A strict-correlation bound on the ground state of three electrons hopping on 6 sites of a face-centred cubic lattice

A finite lattice model has three spin-polarized electrons, at most one per site. With coordinates in units of 1/√2, the sites are A (2,0,0), B (1,1,0), C (0,2,0), D (1,3,0), E (2,1,1), F (1,2,1). The Coulomb pair energy 60/r is rounded to w = 60, 42, 35, 30, 27 at squared distances r² = 1, 2, 3, 4, 5. A trap 3r² around B gives the rounded site energies v = A 3, B 0, C 3, D 6, E 3, F 3. With n_i counting the particles on site i, the Hamiltonian is Ĥ = T + Σ v_i n_i + W, where W is the total repulsion and T hops with amplitude −t = −20 along the bonds AB, AE, BC, BE, BF, CD, CF, DF, EF. E₀ is its lowest eigenvalue.

Bounds are rounded outwards (lower ones down, upper ones up). Gaps come from the printed numbers.

The pair energies are
   B  C  D  E  F
A 60 30 27 60 35
B    60 42 60 60
C       60 35 60
D          35 60
E             60

Upper bounds. Without hopping, the best configuration (list of occupied sites) is ACD, with repulsion 30 + 27 + 60 = 117 and site energy 12, so E₀ ≤ 129. A trial vector from diagonalizing 20 states gives E₀ ≤ 65.07, with ⟨n⟩ = A 0.91, B 0.29, C 0.33, D 0.74, E 0.35, F 0.37 (rounding makes them total 2.99). Gaps are relative to the 63.93 that hopping gains.

Lower bounds. For any potential u, Ĥ = (T + Σ (v_i + u_i) n_i) + (W − Σ u_i n_i). The first part describes free fermions, and is at least the sum of its lowest filled levels, which are rounded down here. The second is classical, and is at least its minimum over the 20 configurations.
1. Take u = 0. The filled levels sum to −61.20 − 21.31 + 11.50 = −71.01. The classical minimum is 117, at ACD. So E₀ ≥ 45.99 (gap 30%).
2. Take u = −v, which leaves bare hopping. The filled levels sum to −63.64 − 24.94 + 8.90 = −79.68. The classical minimum is 117 + 12 = 129, at ACD. So E₀ ≥ 49.32 (gap 25%).
3. Take the mean field of the trial occupations, Σ_{j≠i} w_ij ⟨n_j⟩, rounded and shifted: u = (0, 68, 43, 10, 51, 53). The filled levels sum to −21.34 − 3.21 + 36.65 = 12.10. The classical minimum is 155 − 162 = −7, at BCE. So E₀ ≥ 5.10 (gap 94%).
4. Maximize over u, which is Kohn–Sham theory with the strictly correlated functional, and round: u = (2, 17, 3, 0, 10, 10). The filled levels sum to −52.28 − 17.17 + 19.05 = −50.40. The classical minimum is 129 − 19 = 110, at ABD (tied with ACE, ACF, ADE, ADF and BDE). So E₀ ≥ 59.60 (gap 8.6%).

Before u is rounded, mixtures of the free ground states and of the classical minima share one density, A 0.85, B 0.30, C 0.36, D 0.64, E 0.41, F 0.44 (uncertified). The gap of 5.47 has two sources: the trial vector lies 1.20 above step 4's sum of levels and 4.27 above its classical minimum. Eight of the vector's likeliest configurations are
configuration | repulsion W | Σu | W − Σu above its minimum | probability
ADF | 27 + 35 + 60 = 122 | 12 | 0 | 0.227
ABD | 60 + 27 + 42 = 129 | 19 | 0 | 0.186
ADE | 27 + 60 + 35 = 122 | 12 | 0 | 0.155
ACE | 30 + 60 + 35 = 125 | 15 | 0 | 0.100
ACD | 30 + 27 + 60 = 117 | 5 | 2 | 0.090
ABC | 60 + 30 + 60 = 150 | 22 | 18 | 0.055
ACF | 30 + 35 + 60 = 125 | 15 | 0 | 0.044
AEF | 60 + 35 + 60 = 155 | 22 | 23 | 0.033

Changing the hopping, with u optimized anew and each gap relative to that hopping's gain:
t | E₀ ≥, with u = 0 | E₀ ≥, best u | E₀ ≤ | gap
1 | 120.2 | 128.304 | 128.427 | 21%
3 | 113.1 | 123.53 | 124.61 | 25%
10 | 85.7 | 97.89 | 101.68 | 14%
20 | 45.9 | 59.60 | 65.07 | 8.6%
30 | 6.1 | 20.64 | 27.45 | 6.7%
100 | −272.7 | −255.36 | −243.97 | 3.1%